Delsarte–Yudin bounds for 46 particles on the sphere S⁴ with the flat-topped repulsion exp(−r³)

N = 46 classical particles lie on the unit sphere in ℝ⁵, and r is the chord between two. The energy E sums exp(−r³) over all 1035 pairs, and E₀ is its minimum. Particles may coincide.

Bounds are rounded outwards (lower ones down, upper ones up). Gaps and the slack on the trial come from the printed bounds, and shares of the slack are rounded so that they add up.

Write exp(−r³) as f(t), with t = x·y = 1 − r²/2. The zonal polynomials of S⁴ are P₁ = t, P₂ = (5t² − 1)/4, P₃ = (7t³ − 3t)/4, P₄ = (21t⁴ − 14t² + 1)/8, P₅ = (33t⁵ − 30t³ + 5t)/8, … By the addition theorem, each structure factor S_k = 1 + (1/23) Σ_pairs P_k(t) is a sum of squares. For h = Σ c_k P_k,
E = 1058 c₀ − 23 h(1) + Σ_pairs (f − h) + 23 Σ_(k≥1) c_k S_k,
so E₀ ≥ 1058 c₀ − 23 h(1) if h ≤ f and c₁, c₂, … ≥ 0. Numerically f = 0.161 + 0.414 P₁ + 0.407 P₂ + 0.170 P₃ − 0.0223 P₄ − 0.0675 P₅ − 0.0399 P₆ + … The negative P₄ term rules out h = f.

Linear programs find h, and interval arithmetic proves h ≤ f. The dual optimum (uncertified) gives a particle w partners at each contact point t, and its first negative S_k shows the least degree worth trying next.
degree | t (w) with w ≥ 0.01 | f(t) | lower bound | next S_k ≤ −0.002 (k ≤ 20) | seconds
1 | −0.022 (45) | 0.054 | 55.6 | S₂ = −10 | 0.06
2 | −1 (7.2), 0.164 (37.8) | 0.0003, 0.115 | 100.0 | S₃ = −11 | 0.07
3 | −0.712 (10.2), 0.112 (32.2), 1 (2.6) | 0.002, 0.094, 1 | 130.46 | – | 0.07

The best of 300 descents puts the particles on 16 sites, to within r = 0.02: 14 sites holding 3 and 2 sites holding 2. Between sites t runs from −0.634 to 0.241. Its S_k start 0.0012, 0.012, 0.074, 2.3, 7.2, 2.6. Its verified energy gives 130.46 ≤ E₀ ≤ 131.96. Random positions average 166.39, so the correlation energy (the amount that the upper bound saves) is 34.43. Relative to the correlation energy, the gap is 222% at degree 1, 93% at 2 and 4.4% at 3.

A short certificate is exactly
h = 0.14501 + 0.3704 P₁ + 0.3486 P₂ + 0.1359 P₃,
with h ≤ f proved on 18 subintervals. It has h(1) = 0.99991 against f(1) = 1, so E₀ ≥ 130.42. Its slack on the trial is 1.54. From unrounded values, the S_k supply 21.8% of that, including S₂ (6.1%) and S₃ (15.1%). The table shares out the rest, assigning the trial's pairs to the nearest local minimum of f − h.
t | P₁, P₂, P₃ | f | h | pairs | share of slack
−0.713 | −0.713, 0.385, −0.1 | 0.00176 | 0.00176 | 330 | 22.1%
0.112 | 0.112, −0.234, −0.082 | 0.09378 | 0.09373 | 661 | 55.9%
1 | 1, 1, 1 | 1.00000 | 0.99991 | 44 | 0.2%

The same h gives E₀ ≥ 0.072505N² − 0.499955N for every N.
N | lower | trial's sites × occupancy | upper
44 | 118.37 | 12×3 + 4×2 | 119.97
45 | 124.32 | 13×3 + 3×2 | 125.92
46 | 130.42 | 14×3 + 2×2 | 131.96
47 | 136.66 | 15×3 + 1×2 | 138.10
48 | 143.05 | 16×3 | 144.32

Must particles come close? If all pairs have r ≥ r₀, h ≤ f is only needed there, and degree 20 gives E ≥ 130.59 for r₀ = 0.05, E ≥ 130.96 for r₀ = 0.1 and E ≥ 132.23 for r₀ = 0.2. The last exceeds the upper bound, so every ground state has a pair with r < 0.2.